Bosons at fillings 2/3, 3/2 and 10 of the lowest Landau level, between two metal gates

Spinless bosons on the infinite plane are confined to the lowest Landau level, with ν particles per flux quantum. Lengths are in magnetic lengths. Metal planes lie at distance 2 on both sides. The pair potential is v(r) = Σⱼ (−1)ʲ/√(r² + 16j²), summed over all integers j, with transform v̂(k) = 2π tanh(2k)/k. We bound ε, the least interaction energy per particle less the uniform mean field, in this projected model.

Bounds are rounded outwards: lower ones and their terms down, and upper ones (the trial states' energies) up. Gaps and percentages come from the printed numbers.

The guiding centres Rⱼ have a structure factor s = ⟨|Σⱼ exp(ik·Rⱼ)|²⟩/N ≥ 0, averaged over angles and without the mean density's peak. Write x = k² and [f] = ∫s f exp(−x/2) dx. A particle has on average aₘ = 2ν − 2(−1)ᵐ + [Lₘ] ≥ 0 partners of relative angular momentum m, with Laguerre's Lₘ(x). The statistics make aₘ = 0 for odd m. With U = v̂/(4π), ε = ε₀ + [U]/2, where ε₀ = −½∫U exp(−x/2) dx = −0.4653, rounded down. Since s ≥ 0, any W ≤ U has [W] ≤ [U]. A certificate is a W whose moment the constraints bound from below. Interval arithmetic proves each inequality for all x > 0.

ν = 2/3.
W = 0.289L₀ + 0.017L₁ = 0.306 − 0.017x ≤ U

x | 0.5 | 1 | 2 | 4 | 6 | 10 | 15
U | 0.6282 | 0.4820 | 0.3511 | 0.2498 | 0.2041 | 0.1581 | 0.1291
W | 0.2975 | 0.2890 | 0.2720 | 0.2380 | 0.2040 | 0.1360 | 0.0510

So [W] = 0.544 − 0.612ν + 0.289a₀, and ε ≥ −0.4653 + 0.0680 = −0.3973.

ν = 3/2.
W = −0.034L₁ + 0.006L₃ = −0.028 + 0.016x + 0.018x²/2 − 0.006x³/6 ≤ U

x | 0.5 | 1 | 2 | 4 | 7.4 | 10 | 15 | 48.2
U | 0.6282 | 0.4820 | 0.3511 | 0.2498 | 0.1838 | 0.1581 | 0.1291 | 0.0720
W | −0.0179 | −0.0040 | 0.0320 | 0.1160 | 0.1780 | 0.0320 | −1.138 | −90.33

So [W] = 0.056 + 0.056ν, and ε ≥ −0.4653 + 0.0700 = −0.3953.

ν = 10. Use the same certificate.

So [W] = 0.056 + 0.056ν, and ε ≥ −0.4653 + 0.3080 = −0.1573.

From above, a condensate with one vortex in each cell of area 2π has ε = νΣU(G²) exp(−G²/2), over nonzero reciprocal vectors. The triangular lattice's first shells, of six each, have G² = 4π/√3 times 1, 3 and 4, where U = 0.1856, 0.1072 and 0.09281. The table sums all shells, unrounded. Laughlin's 1/p state has aₘ = 0 for m < p, so its energy is at most the largest that the constraints then allow.

State | ν = 2/3 | ν = 3/2 | ν = 10
triangular vortex lattice | 0.020 | 0.045 | 0.297
square vortex lattice | 0.024 | 0.054 | 0.356
domains of Laughlin's 1/2 and a vortex lattice | −0.016 (lattice at ν = 3/4) | 0.201 (lattice at ν = 7/4) | –

Optimized lower bounds follow, first from the pair constraints up to a given m, and last with one group of them left out.

Constraints | ν = 2/3 | ν = 3/2 | ν = 10 | Time
s ≥ 0 alone | −0.466 | −0.466 | −0.466 | –
m ≤ 1 | −0.398 | −0.466 | −0.466 | 0.03 s
m ≤ 3 | −0.398 | −0.394 | −0.148 | 0.04 s
m ≤ 5 | −0.397 | −0.384 | −0.134 | 0.04 s
m ≤ 7 | −0.397 | −0.384 | −0.134 | 0.04 s
m ≤ 11 | −0.397 | −0.382 | −0.131 | 0.06 s
m ≤ 15 | −0.397 | −0.381 | −0.131 | 0.09 s
m ≤ 19 | −0.397 | −0.381 | −0.131 | 0.1 s
m ≤ 19 without the statistics' zeros | −0.397 | −0.466 | −0.466 | –
m ≤ 19 without aₘ ≥ 0 | −0.416 | −0.392 | −0.140 | –

With gaps relative to |ε₀|:
At ν = 2/3, −0.397 ≤ ε ≤ −0.016 (82%).
At ν = 3/2, −0.381 ≤ ε ≤ 0.045 (92%).
At ν = 10, −0.131 ≤ ε ≤ 0.297 (92%).

The first amplitudes at the relaxations' optima are uncertified, and 0 means under 0.0005.

m | 0 | 2 | 4 | 6
pseudopotential Vₘ | 0.581 | 0.0846 | 0.0315 | 0.0148
ν = 2/3: aₘ with pair constraints | 0 | 4.84 | 1.55 | 0
ν = 3/2: aₘ with pair constraints | 1.87 | 10.47 | 0 | 8.32
in the best trial state | 3.48 | 9.20 | 0 | 12.86
ν = 10: aₘ with pair constraints | 21.58 | 62.65 | 0 | 80.25
in the best trial state | 23.19 | 61.31 | 0 | 85.71